Confining the equilibrium size of ¹A₁′ in two electrons on three charges 2/3 (equilateral triangle)

Two electrons move in the continuum around fixed point charges: X(1), X(2) and X(3) form an equilateral triangle of side R. In atomic units Ĥ = h₁ + h₂ + 1/r₁₂ + C/R, with h = −∇²/2 − (2/3)/r_X(1) − (2/3)/r_X(2) − (2/3)/r_X(3). Here C/R is the centres' exact repulsion, so C is 3·(4/9)/1 ≈ 1.333. The point group is D3h, with X(1) at (0.58, 0, 0)R, X(2) at (−0.29, 0.50, 0)R and X(3) at (−0.29, −0.50, 0)R. E(R) is the lowest level in ¹A₁′ (totally symmetric). Where is its minimum, with the shape held fixed?

Bounds are rounded outwards (lower ones down, upper ones up), C is rounded down in the bound for small R, and each chord's constant term comes from its rounded slope. Gaps and percentages come from the printed numbers, and the gaps are rounded up.

At each size, h is replaced by certified lower bounds on its levels, and 1/r₁₂ by the smaller (Q r₁₂ Q)⁻¹ on a set Q of orbital pairs. That is Bazley's lower bound on E, and it also gives a ρ below the next level. A normalized ψ of K correlated Gaussians gives the upper bound λ, with residual r = (Ĥ − λ)ψ. For a shift c that makes Ĥ + c positive, (Ĥ − E)(Ĥ − ρ)/(Ĥ + c) ≥ 0. This weighted form of Temple's inequality puts E within the gap μ(ρ + c)/(ρ − λ) of λ, for a certified μ ≥ ⟨r|(Ĥ + c)⁻¹|r⟩, rounded up far enough to cover the rounding of λ. An uncertified scan with a small basis locates the well and guides the choice of sizes. At R = 1.71, where ρ = −0.435 and c = 2.331:

K | λ | weighted gap
8 | −0.7708 | 0.00189·1.896/0.3358 ≤ 0.0107
16 | −0.77147 | 0.000255·1.896/0.33647 ≤ 0.00144
32 | −0.771556 | 2.29×10⁻⁵·1.896/0.336556 ≤ 0.000130
64 | −0.77156448 | 1.56×10⁻⁶·1.896/0.33656448 ≤ 0.00000879
128 | −0.77156496 | 1.89×10⁻⁷·1.896/0.33656496 ≤ 0.00000107

The well's lowest upper bound is U = −0.77156496, at R = 1.71. Other sizes, each with its own c, can do with fewer Gaussians where they lie well above that:

R | Bazley | ρ | K | λ | weighted gap | best lower bound L | seconds
0.5 | 0.2009 | 0.814 | 8 | 0.2333 | 0.00276·4.748/0.5807 ≤ 0.0226 | 0.2107 | 6.3
1.1 | −0.7051 | −0.255 | 16 | −0.68583 | 0.000237·2.753/0.43083 ≤ 0.00152 | −0.68735 | 6.1
1.52 | −0.7838 | −0.402 | 32 | −0.766557 | 1.83×10⁻⁵·2.281/0.364557 ≤ 0.000115 | −0.766672 | 7.9
1.66 | −0.7899 | −0.427 | 64 | −0.77128016 | 1.44×10⁻⁶·1.92/0.34428016 ≤ 0.00000804 | −0.77128820 | 15
1.695 | −0.7895 | −0.433 | 128 | −0.77154486 | 1.88×10⁻⁷·1.891/0.33854486 ≤ 0.00000106 | −0.77154592 | 41
1.704 | −0.7894 | −0.434 | 128 | −0.771563366 | 1.58×10⁻⁷·1.894/0.337563366 ≤ 0.000000887 | −0.771564253 | 38
1.71 | −0.7894 | −0.435 | 128 | −0.77156496 | 1.89×10⁻⁷·1.896/0.33656496 ≤ 0.00000107 | −0.77156603 | 42
1.7125 | −0.7893 | −0.435 | 128 | −0.77156314 | 1.88×10⁻⁷·1.877/0.33656314 ≤ 0.00000105 | −0.77156419 | 41
1.722 | −0.7892 | −0.435 | 128 | −0.771543097 | 1.68×10⁻⁷·1.881/0.336543097 ≤ 0.000000939 | −0.771544036 | 40
1.765 | −0.7882 | −0.441 | 64 | −0.77120467 | 1.61×10⁻⁶·1.854/0.33020467 ≤ 0.00000904 | −0.77121371 | 16
1.95 | −0.7808 | −0.457 | 32 | −0.766016 | 2.15×10⁻⁵·1.73/0.309016 ≤ 0.000121 | −0.766137 | 7.9
2.8 | −0.7183 | −0.469 | 16 | −0.71021 | 0.000245·1.385/0.24121 ≤ 0.00141 | −0.71162 | 4.4
6 | −0.5455 | −0.433 | 8 | −0.5437 | 0.00132·1.115/0.1107 ≤ 0.0133 | −0.5455 | 3.8
13 | −0.4721 | −0.340 | 8 | −0.47113 | 0.000388·1.288/0.13113 ≤ 0.00382 | −0.4721 | 3.5

Scaling lengths by R turns R²Ĥ into a kinetic energy plus R times a fixed potential, so R²E is concave and lies above its chords. Between sizes a and b, R²(E − U) is therefore at least its own chord less |U|(R − a)(b − R). Give each size with L > U the reach w = R√((L − U)/|U|), rounded down. By Cauchy–Schwarz, E stays above U between two sizes whose reaches add up to more than the step between them:

R | L − U | w | w + next w, against the step
0.5 | 0.98226496 | 0.564 | 0.927 > 0.6
1.1 | 0.08421496 | 0.363 | 0.484 > 0.42
1.52 | 0.00489296 | 0.121 | 0.1524 > 0.14
1.66 | 0.00027676 | 0.0314 | 0.03982 > 0.035
1.695 | 0.00001904 | 0.00842 | 0.01005 > 0.009
1.704 | 0.000000707 | 0.00163 | —
1.71 | −0.00000107 | no reach | —
1.7125 | 0.00000077 | 0.00171 | 0.01067 > 0.0095
1.722 | 0.000020924 | 0.00896 | 0.04656 > 0.043
1.765 | 0.00035125 | 0.0376 | 0.2006 > 0.185
1.95 | 0.00542796 | 0.163 | 0.943 > 0.85
2.8 | 0.05994496 | 0.78 | 4.02 > 3.2
6 | 0.22606496 | 3.24 | 11.33 > 7
13 | 0.29946496 | 8.09 | —

For small R, uniting the centres and dropping the electrons' repulsion (1s², charge 2) gives E ≥ −4 + 1.3333/R, which is at least −0.67 up to R = 0.4. Its reach there is 0.145, and 0.709 > 0.1 joins it to R = 0.5. For large R, the lowest level of h is above −0.3266 at R = 13 and never falls on stretching (Lieb and Simon), so from there on E ≥ −0.6532 > U. Over all R, then, E is lowest between R = 1.704 and 1.7125 (±0.25%). The chords there, rounded down to R²E ≥ 2.24969049 − 2.63498639R and 2.25574376 − 2.63852631R, keep E above −0.7715677 and −0.7715661, so that minimum is in [−0.7715677, −0.77156496]. The minimum is between 0.32712051 and 0.3271233 below separated centres with one 1s electron on a charge 2/3 and one 1s electron on another charge 2/3 (−2/9 − 2/9 = −4/9), a depth known to ±0.00043%. Other ways of breaking up, or of changing shape, may lie lower. Bazley's bounds alone first exceed U at R = 1.1 and 2.8, going outwards.